Exactly solvable pieces for the spin-1 Heisenberg model on a partly bond-decorated Shastry–Sutherland lattice, J = (1, 1/3)

Spins 1 sit on the infinite Shastry–Sutherland lattice with an extra site on each bond of one kind. Its 2D cell has six sites (A1 to A4, B1, B2), and A2(0,1) is A2 shifted by (0,1) cells. Each cell's twelve bonds form two symmetry classes:
class 1, J₁ = 1: A1–A2, A1–A2(0,1), A1–A3, A1–A3(−1,0), A2–A4, A2–A4(−1,0), A3–A4, A3–A4(0,1) (original bonds, making a connected net)
class 2, J₂ = 1/3: A1–B1, A2–B2, A3–B2, A4–B1(1,−1) (making three-site paths)
H = Σ J Sᵢ·Sⱼ counts each bond once, with ħ = 1. Bound the ground-state energy per site, e.

Decimal bounds are rounded outwards (lower ones down, upper ones up). Gaps and percentages come from the printed numbers.

Let cₖ be the mean of ⟨S·S⟩ over class k. The classes have 4/3 and 2/3 bonds per site, so e = (4/3)c₁ + (2/9)c₂. An operator inequality on a small piece, averaged over its symmetry copies, constrains c₁ and c₂ in any state. Minimizing e under such constraints gives a lower bound. A piece's sites are numbered as listed, and a sum of spins shares its letter with its quantum number.

Single bonds allow −2 ≤ c₁, c₂ ≤ 1, so e ≥ −28/9, with the optimum c = (−2, −2).

Stars.
(a) On the four-arm star {A1, A2, A3, A2(0,1), A3(−1,0)}, K = S₂+S₃+S₄+S₅ and T = S₁+K give S₁·K = (1/2)T(T+1) − (1/2)K(K+1) − 1, with minimum −5 at (K, T) = (4, 3) (next −4 at (3, 2), then −3 at (2, 1)). Its four bonds of class 1 give 4c₁ ≥ −5, which the last optimum's −8 violates.
(b) On the five-arm star {A1, A2, A3, B1, A2(0,1), A3(−1,0)}, K = S₂+…+S₆ and T = S₁+K give S₁·K = (1/2)T(T+1) − (1/2)K(K+1) − 1, with minimum −6 at (K, T) = (5, 4) (next −5 at (4, 3), then −4 at (3, 2)). Its bonds 1–2, 1–3, 1–5, 1–6 (class 1) and 1–4 (class 2) give 4c₁ + c₂ ≥ −6, which the last optimum's −10 violates.
By (a) and (b), e = (1/9)(4c₁) + (2/9)(4c₁ + c₂) ≥ −5/9 − 4/3 = −17/9, now at c = (−5/4, −1).

Complete multipartite pieces.
(c) On the square {A1, A4, A2, A3} (opposite corners first), K = S₁+S₂, L = S₃+S₄ and T = K+L give K·L = (1/2)T(T+1) − (1/2)L(L+1) − (1/2)K(K+1), with minimum −6 at (K, L, T) = (2, 2, 0) (next −5 at (2, 2, 1)). Its four bonds of class 1 give 4c₁ ≥ −6, which the last optimum's −5 satisfies.
They gain nothing, as c = (−5/4, −1) still satisfies all 3 inequalities kept for these pieces. The others are 2c₁ + 2c₂ ≥ −6, from equal weights on the square {A1, B2, A2, A3} (opposite corners first); and 4c₁ + 2c₂ ≥ −8, from equal weights on the complete bipartite graph of 2 + 3 sites {A1, A4(−1,1), B1, A2(0,1), A3(−1,0)}.

Trial states give upper bounds.
Put A2, A3 and B1 down and A1, A4 and B2 up in every cell. Then 8 of 8 and 4 of 4 bonds are antiparallel, so c = (−1, −1) and e ≤ −14/9 < −1.5555.
On each antiparallel bond, with i up and j down, now apply exp(−2iθ SˣᵢSʸⱼ), and write s = sin θ, u = cos θ. These gates commute, and a partner of spin S shortens a site's mean spin by u^(2S). Summing 2S over a site's partners gives m = 10 (A1, A2, A3, A4) and 4 (B1, B2). With g = uᵐ⁻¹, a gated bond's ⟨S·S⟩ is multiplied by gᵢgⱼ + s(gᵢ + gⱼ):
  c₁ = −u¹⁸ − 2su⁹
  c₂ = −u¹² − su³ − su⁹
At s = 0.11, c ≈ (−1.1045, −1.1417) and e ≤ −1.7263.

Each row keeps the pieces above it, except in the last column. Gaps run from the exact fractions above to the −1.7263 of the gated state, relative to its magnitude.
pieces added | inequalities kept for these pieces (the strongest for each left side) | e ≥ | gap | e ≥ from these and single bonds
single bonds | 4 | −3.1112 | 80% | −3.1112
stars | 6 | −1.8889 | 9.4% | −1.8889
complete multipartite pieces | 3 | −1.8889 | 9.4% | −2.2223
The last column also rests on:
  for complete multipartite pieces, e = (2/9)(4c₁) + (1/9)(4c₁ + 2c₂) ≥ −4/3 − 8/9 = −20/9
Of the inequalities kept in all rows together, four aren't printed above, as no bound in the table needs them.

So −1.8889 ≤ e ≤ −1.7263. The gated state leaves slack 0.5820 in (a) and 0.4403 in (b). Multiplied by 1/9 and 2/9, that is 40% and 60% of the gap of 0.1626. With e ≤ −1.7263, single bonds and the lettered inequalities force −1.250 ≤ c₁ ≤ −0.961; c₂ ≤ −0.268.

Varying J₂ alone also uses:
  2c₂ ≥ −3, from equal weights on the two-arm star {B1, A1, A4(−1,1)}
The bound is then a broken line:
J₂ | optimal c | e ≥
0 to 1/2 | (−5/4, −1) | −5/3 − (2/3)J₂
1/2 to 2 | (−9/8, −3/2) | −3/2 − J₂